Magnetization steps of spins 1 on a pentagonal prism with all its sides capped

All 15 sites have spin s = 1. H = Σ J Sᵢ·Sⱼ over 35 bonds:
J = 1 on the path 1–2–…–5, the path 6–7–…–10, 1–5, 1–6, 1–11, 1–15, 2–7, 2–11, 2–12, 3–8, 3–12, 3–13, 4–9, 4–13, 4–14, 5–10, 5–14, 5–15, 6–10, 6–11, 6–15, 7–11, 7–12, 8–12, 8–13, 9–13, 9–14, 10–14, 10–15
Bound the lowest energy E(S) of each total spin. With M the total Sᶻ, which M are provably the ground state's in H − hM?

Bounds on E(S) are rounded outwards (lower ones down, upper ones up), and the largest ε is rounded up. Gaps come from the printed bounds.

The polarized state has E(15) = 35×1 = 35. A magnon Σ uᵢS⁻ᵢ lowers this by ε if εuᵢ = Σⱼ J sⱼ(uᵢ − uⱼ). Here Σⱼ J sⱼ is 5 on {1…10} and 4 on {11…15}, which leads to ε(ε − 4)(ε − 6)⁵(ε² − 5ε + 5)²(ε² − 13ε + 41)² = 0. The largest ε is the top root of ε² − 13ε + 41, just under 7.6181 (2-fold). With each spin split into 2s spins 1/2, magnons are bosons whose hard cores and SᶻSᶻ repulsion (J > 0) only raise the energy, so E(15 − k) ≥ 35 − 7.6181k, and ε is the saturation field.

For S = 5, split H − 2M into solvable pieces and their symmetry images, whose minima add up to a lower bound. S(A) sums the spins on the sites A, and a ⊗ b → c gives the sizes of two spins and of their sum. M′ is a piece's own M:
  (1/6) S₁·S(2,5,6) is least at 1 ⊗ 3 → 2: (1/6)×(−4) = −2/3 [10 images]
  (1/3) S(1,2,11)² − (2/3)M′ is least at spin 0: (1/3)×0 − (2/3)×0 = 0 [10 images]
  (1/6) S(1,6,11)² − (1/3)M′ is least at spin 0: (1/6)×0 − (1/3)×0 = 0 [10 images]
Bonds in several pieces get their full J: 2/3 + 2×1/6 = 1 on 1–2; 2×1/3 + 2×1/6 = 1 on 1–6; 2/3 + 1/3 = 1 on 1–11 (and bonds equivalent by symmetry). The pieces' fields total 2×2/3 + 2×1/3 = 2 on every site. Subtract the squares' s(s+1) terms, 30. The sum is −10×2/3 − 30 = −110/3, so at M = S, E(S) ≥ −110/3 + 2S.

A moment bound minimizes ⟨H⟩ requiring only ⟨O†O⟩ ≥ 0 for spin polynomials O of a given degree, and that S² acts as S(S+1) in the moments used. From degree 2 it also uses two facts about a sector's lowest state: ⟨[H, Sᵢ·Sⱼ×Sₖ]⟩ = 0, and ⟨[O, [H, O]]⟩ ≥ 0 for O = Σ c Sᵢ·Sⱼ. At S = 5 the sizes are 10 (<0.1 s) and 339 (0.7 s) moments. Certified bounds on E(S), with the pieces retuned for each S:
S | multiplets | magnons ≥ | pieces ≥ | degree 1 ≥ | degree 2 ≥ | trial ≤
14 | 14 | 27.381 | 27.000 | 10.274 | 27.002 | 27.382
13 | 105 | 19.763 | 19.000 | 3.553 | 19.590 | 20.204
12 | 545 | 12.145 | 11.250 | −2.605 | 12.751 | 13.542
11 | 2170 | 4.527 | 3.750 | −8.202 | 6.486 | 7.406
10 | 6993 | −3.091 | −3.750 | −13.236 | 0.795 | 1.773
9 | 18,837 | −10.709 | −8.750 | −17.709 | −4.316 | −3.261
8 | 43,290 | −18.327 | −13.750 | −21.619 | −8.847 | −7.789
7 | 85,995 | −25.945 | −18.500 | −24.967 | −12.795 | −11.790
6 | 148,785 | −33.563 | −22.667 | −27.753 | −16.154 | −15.314
5 | 224,796 | −41.181 | −26.667 | −29.975 | −18.913 | −18.203
4 | 295,659 | −48.800 | −28.667 | −31.634 | −21.029 | −20.010
3 | 334,425 | −56.418 | −30.667 | −32.728 | −22.540 | −21.423
2 | 315,420 | −64.036 | −32.667 | −33.253 | −23.493 | −22.347
1 | 227,475 | −71.654 | −34.667 | −33.192 | −23.907 | −22.749
0 | 83,097 | −79.272 | −36.667 | −32.361 | −23.881 | −22.728

Relative to the spectrum's width, about 35 + 22.749 = 57.749, the worst gaps to the trial energies are 97.9% for magnons (at S = 0), 24% for pieces (at S = 0), 30% for degree 1 (at S = 14) and 2.0% for degree 2 (at S = 1).

M = S is lowest wherever its trial energy − hS is below the lower bound − hS′ of every other spin S′. That proves no step below saturation.